Delsarte–Yudin bounds for 21 particles on the sphere S⁴ with the attractive–repulsive power law r⁴ − 8r

N = 21 classical particles lie on the unit sphere in ℝ⁵, and r is the chord between two. The energy E sums r⁴ − 8r over all 210 pairs, and E₀ is its minimum. Particles may coincide.

Bounds are rounded outwards (lower ones down, upper ones up). Gaps and the slack on the trial come from the printed bounds, and shares of the slack are rounded so that they add up.

Write r⁴ − 8r as f(t), with t = x·y = 1 − r²/2. The zonal polynomials of S⁴ are P₁ = t, P₂ = (5t² − 1)/4, P₃ = (7t³ − 3t)/4, P₄ = (21t⁴ − 14t² + 1)/8, P₅ = (33t⁵ − 30t³ + 5t)/8, … By the addition theorem, each structure factor S_k = 1 + (2/21) Σ_pairs P_k(t) is a sum of squares. For h = Σ c_k P_k,
E = 220.5 c₀ − 10.5 h(1) + Σ_pairs (f − h) + 10.5 Σ_(k≥1) c_k S_k,
so E₀ ≥ 220.5 c₀ − 10.5 h(1) if h ≤ f and c₁, c₂, … ≥ 0. Numerically f = −6.17 − 1.90 P₁ + 4.75 P₂ + 0.767 P₃ + 0.469 P₄ + 0.319 P₅ + 0.233 P₆ + … The negative P₁ term rules out h = f.

Linear programs find h, and interval arithmetic proves h ≤ f. The dual optimum (uncertified) gives a particle w partners at each contact point t, and its first negative S_k shows the least degree worth trying next.
degree | t (w) with w ≥ 0.01 | f(t) | lower bound | next S_k ≤ −0.002 (k ≤ 20) | seconds
1 | 0.206 (20) | −7.56 | −1588 | S₂ = −2.9 | 0.02
2 | 0.4 (20) | −7.324 | −1538.0 | S₃ = −2.8 | 0.04
3 | 0.164 (14.7), 0.73 (5.3) | −7.549, −5.587 | −1477.0 | S₆ = −0.11 | 0.05
6 | 0.177 (15.2), 0.752 (4.8) | −7.554, −5.388 | −1476.9 | S₇ = −0.46 | 0.06
8 | 0.146 (13.9), 0.615 (3.3), 0.773 (2.8) | −7.538, −6.427, −5.184 | −1476.2 | – | 0.05

The best of 300 descents has, numerically, 4 kinds of site (8 + 6 + 6 + 1), with t from −0.323 to 0.681. Its S_k start 7.1, 0.63, 0.18, 0.58, 0.23, 0.32. Its verified energy gives −1476.2 ≤ E₀ ≤ −1447.9. Random positions average −1296.0, so the correlation energy (the amount that the upper bound saves) is 151.9. Relative to the correlation energy, the gap is 92% at degree 1, 59% at 2, 19% at 3, 19% at 6 and 19% at 8.

A short certificate is exactly
h = −6.81 + 2.2 P₂ + 2.3 P₃,
with h ≤ f proved on 14 subintervals. It has h(1) = −2.31 against f(1) = 0, so E₀ ≥ −1477.4. Its slack on the trial is 29.5. From unrounded values, the S_k supply 64.0% of that, including S₂ (49.4%) and S₃ (14.6%). The table shares out the rest, assigning the trial's pairs to the nearest local minimum of f − h.
t | P₂, P₃ | f | h | pairs | share of slack
0.165 | −0.216, −0.116 | −7.549 | −7.552 | 114 | 30.4%
0.73 | 0.416, 0.133 | −5.587 | −5.588 | 96 | 5.6%

The same h gives E₀ ≥ −3.405N² + 1.155N for every N.
N | lower | upper
19 | −1207.3 | −1182.9
20 | −1338.9 | −1312.2
21 | −1477.4 | −1447.9
22 | −1622.7 | −1590.3
23 | −1774.7 | −1739.2